Three qubits, and two modes with transverse coupling

With Pauli matrices X, Y, Z and untruncated oscillators a and b, in units of a's quantum,
H = 0.5(Z₁ + Z₂ + Z₃) + a†a + 1.5b†b + 0.6(X₁ + X₂ + X₃)(a + a†) + 0.5X₂(b + b†).
Bound the ground energy E from below, by sums of squares and by constraints on the ground state's moments.

Bounds are rounded outwards (lower ones down, upper ones up). Gaps and percentages come from the printed numbers, unless stated otherwise.

H is real and commutes with Z₁Z₂Z₃(−1)^(a†a + b†b) and the relabelling (3 → 1, 1 → 3). A Ritz state with up to 20 quanta gives E ≤ −3.58716, which is S ≈ 2.09 below the uncoupled level at −1.500. Dropping the squares A†A with A = 0.6(X₁ + X₂ + X₃) + a and 1.5A†A with A = (1/3)X₂ + b leaves −187/150 + 0.5(Z₁ + Z₂ + Z₃) − 0.72(X₁X₂ + X₁X₃ + X₂X₃), so E ≥ −3.7448, a gap of 0.075 S.

Any other squares A†A may be dropped too, if what remains acts on the qubits alone. Letting A combine a, a†, b, b† and qubit operators of the same symmetry gives −3.6088, closing 86% of that gap. Further terms in A, the best pair first, with the runners-up in brackets:
X₁X₃a and X₁X₃a†: −3.5944, 95% closed (in their place, the pair with Z₁Z₃a would reach about −3.6018 and that with Y₁Y₃a −3.6041).
Z₂a and Z₂a†: −3.5929, 96% closed (in their place, the pair with (X₁X₂a + X₂X₃a) would reach about −3.5931 and that with Z₁Z₂Z₃a −3.5932).
(i(X₁Y₂a + Y₂X₃a)) and (i(X₁Y₂a† + Y₂X₃a†)): −3.5901, 98% closed (in their place, the pair with (X₁X₂a + X₂X₃a) would reach about −3.5913 and that with X₁X₃b −3.5920).

Allowing every A that is linear in the oscillators is the same as minimizing ⟨H⟩ over moments of degree 2 with all ⟨A†A⟩ ≥ 0, and gives −3.5884. An eigenstate also has ⟨[H, O]⟩ = 0, which that optimum violates. Of the most violated cases, these four gain most, with shares from unrounded bounds:
[H, X₁X₃a²] = −1.2(X₁a + X₃a) − 1.2X₁X₂X₃a − 2X₁X₃a² + i(X₁Y₃a² + Y₁X₃a²) has the mean −0.017. Imposed alone, it closes 1.1% of what is left.
[H, X₁X₂a²] = −1.2(X₁a + X₂a) − 1.2X₁X₂X₃a − 2X₁X₂a² + i(X₁Y₂a² + Y₁X₂a²) has the mean −0.016. Imposed alone, it closes 1.1% of what is left.
[H, X₁Z₃a] = −0.6Z₃ − 0.6iX₁Y₃ − 0.6X₁X₂Z₃ − X₁Z₃a + iY₁Z₃a − 1.2i(X₁Y₃a² + X₁Y₃a†a) has the mean 0.0055. Imposed alone, it closes under 1% of what is left.
[H, Z₁X₂a] = −0.6Z₁ − 0.6iY₁X₂ − 0.6Z₁X₂X₃ − Z₁X₂a + iZ₁Y₂a − 1.2i(Y₁X₂a² + Y₁X₂a†a) has the mean 0.0052. Imposed alone, it closes under 1% of what is left.
A ground state has ⟨O†[H, O]⟩ ≥ 0 as well, since O cannot lower its energy. The cases that limit the fourth moments are
O = a²: ⟨1.2(X₁a†²a + X₂a†²a + X₃a†²a) + 2a†²a²⟩ ≤ 0.
O = ab: ⟨0.5X₂a†b†a + 0.6(X₁a†b†b + X₂a†b†b + X₃a†b†b) + 2.5a†b†ab⟩ ≤ 0.
O = b²: ⟨X₂b†²b + 3b†²b²⟩ ≤ 0.

In the table O runs over the products whose commutator fits the degree, and ⟨Oᵢ†[H, Oⱼ]⟩ is a positive matrix. A row keeps the bound from a subset of its constraints if that came out higher.
constraints | moments | lower bound | gap/S | time
degree 2: squares | 161 | −3.5884 | 5.9e-4 | 50 ms
and [H, O] | 161 | −3.58776 | 2.9e-4 | 50 ms
and O†[H, O] | 161 | −3.58776* | 2.9e-4 | 0.3 s
degree 4: squares alone | 723 | −3.5884 | 5.9e-4 | 2 s
and O†[H, O] for O = a², ab, b² | 723 | −3.58799 | 4.0e-4 | 2 s
and [H, O] | 723 | −3.58741 | 1.2e-4 | 3 s
and O†[H, O] | 723 | −3.58741* | 1.2e-4 | 30 s
*Proved, but the solver was too inaccurate to tell whether these constraints give more.
Squares of degree 4 alone gain nothing, as their quartic terms cannot cancel. The solver's residuals are bounded with the ground state's ‖aᵏψ‖ ≤ 1.8ᵏ and ‖bᵏψ‖ ≤ (1/3)ᵏ, which follow from taking those powers for O.

With ⟨H⟩ held below the Ritz bound, the sixth row encloses these moments of the equal mixture of ground states:
moment | first row's optimum (uncertified) | proved
⟨Z₁⟩ | −0.253 | [−0.253, −0.250]
⟨Z₂⟩ | −0.226 | [−0.227, −0.223]
⟨X₁a⟩ | −1.688 | [−1.691, −1.685]
⟨X₂a⟩ | −1.697 | [−1.699, −1.694]
⟨X₂b⟩ | −0.320 | [−0.3201, −0.3195]
⟨a²⟩ | 3.044 | [3.040, 3.048]
⟨a†a⟩ | 3.028 | [3.02, 3.04]
⟨b†b⟩ | 0.105 | [0.1050, 0.1055]